Random isotopes in a harmonic rock-salt lattice: the zero-point energy

Atoms of mass 1 (A) and 1/2 (B) on the infinite rock-salt lattice (simple cubic, with A and B sites alternating) have one displacement x each. An A site (1/2 of all) has 6 neighbours, and a B site has 6 neighbours. A bond costs ½K(x_i − x_j)², with K = 1, and each site has a tether ½x². Independently, with probability 1/5, each atom has its mass multiplied by 1/4.
Bound the quantum ground-state energy per atom, e, with ħ = 1.

Bounds and ranges, including those in percent, are rounded outwards (lower ends down, upper ends up). Gaps and other percentages come from the printed bounds.

Let ξ = 1 or 4 be the factor on an atom's inverse mass, so that ξ_k = ⟨ξᵏ⟩ = 1.6, 4, 13.6, 52. With D the force-constant matrix in mass-weighted coordinates, e = ½ tr √D per atom. This is 1.57011 to 1.57012 if every ξ = 1, and 3.14022 to 3.14023 if every ξ = 4. It is jointly concave in the ξ's and, as a trace norm, jointly convex in their square roots. By Jensen's inequality, the uniform crystal with ξ = 1.6 gives e ≤ 1.987, and that with ξ = 1.44 = ⟨√ξ⟩² gives e ≥ 1.884. The latter is also the energy of two pure domains, up to rounding.

At most μ₀ = 1 mode per atom can have ω > 0. The moments μ_k = tr Dᵏ per atom are sums over closed walks on the atoms. Staying has the weight 7/m on A and 7/m on B, and stepping along a bond −K/m. Using one atom j times brings a factor ξ_j:
μ₁ = (21/2)ξ₁ = 16.8
μ₂ = (245/2)ξ₂ + 12ξ₁² = 520.72
μ₃ = (3087/2)ξ₃ + 378ξ₁ξ₂ = 23410.8
μ₄ = (40817/2)ξ₄ + 5880ξ₁ξ₃ + 2376ξ₂² + 240ξ₁²ξ₂ + 96ξ₁⁴ = 1230293.5456

Now 2e sums ω over the modes, and μ_k sums ω²ᵏ. By Hölder's inequality, e ≤ ½√(μ₀μ₁) ≤ 2.0494 and e ≥ ½√(μ₁³/μ₂) ≥ 1.5088. Polynomials that are nonnegative for ω ≥ 0 and have no odd power beyond ω, summed over the modes, do better:
(ω − 3)²(ω − 7)²(ω² + 20ω + 121) = ω⁶ − 137ω⁴ + 9223ω² − 42000ω + 53361 ≥ 0, so 84000e ≤ 53361μ₀ + 9223μ₁ − 137μ₂ + μ₃, or e ≤ 1.9093.
ω(ω − 4)²(ω − 8)²(11ω³ + 264ω² + 2224ω + 6912) = 11ω⁸ − 1824ω⁶ + 105216ω⁴ − 3031040ω² + 7077888ω ≥ 0, so 14155776e ≥ 3031040μ₁ − 105216μ₂ + 1824μ₃ − 11μ₄, or e ≥ 1.7873.

Such polynomials with n double roots need the moments up to μ_2n, and the best roots are Gauss nodes. The moments are exact, from an expansion in the fluctuations of ξ with the listed number of terms.
n | μ_2n/μ_(2n−1) | terms | e ≥ | e ≤ | gap/upper bound | seconds from n − 1 to n
2 | 52.6 | 648 | 1.803 | 1.909 | 5.6% | 0.004
3 | 57.1 | 5540 | 1.8605 | 1.8897 | 1.5% | 0.01
4 | 58.1 | 44024 | 1.8750 | 1.8866 | 0.61% | 0.08
5 | 58.4 | 338068 | 1.88327 | 1.88601 | 0.15% | 0.8
6 | 58.5 | 2564816 | 1.88427 | 1.88573 | 0.077% | 9
In all, 1.88427 ≤ e ≤ 1.88573.

The random mixture lies 0.006% to 0.085% above two pure domains, so zero-point motion strictly favours demixing. At other probabilities, with n = 5 or the domains for the lower bound:
probability | μ₁ | μ₂ | e ≥ | e ≤ | excess over domains
0.1 | 13.65 | 326.53 | 1.72712 (domains) | 1.72840 | at most 0.075%
0.25 | 18.375 | 618.625 | 1.96263 (domains) | 1.96474 | at most 0.11%
0.5 | 26.25 | 1116.25 | 2.35516 (domains) | 2.35776 | at most 0.12%
0.75 | 34.125 | 1627.375 | 2.74769 (domains) | 2.74969 | at most 0.073%
0.9 | 38.85 | 1940.53 | 2.98320 (domains) | 2.98424 | at most 0.035%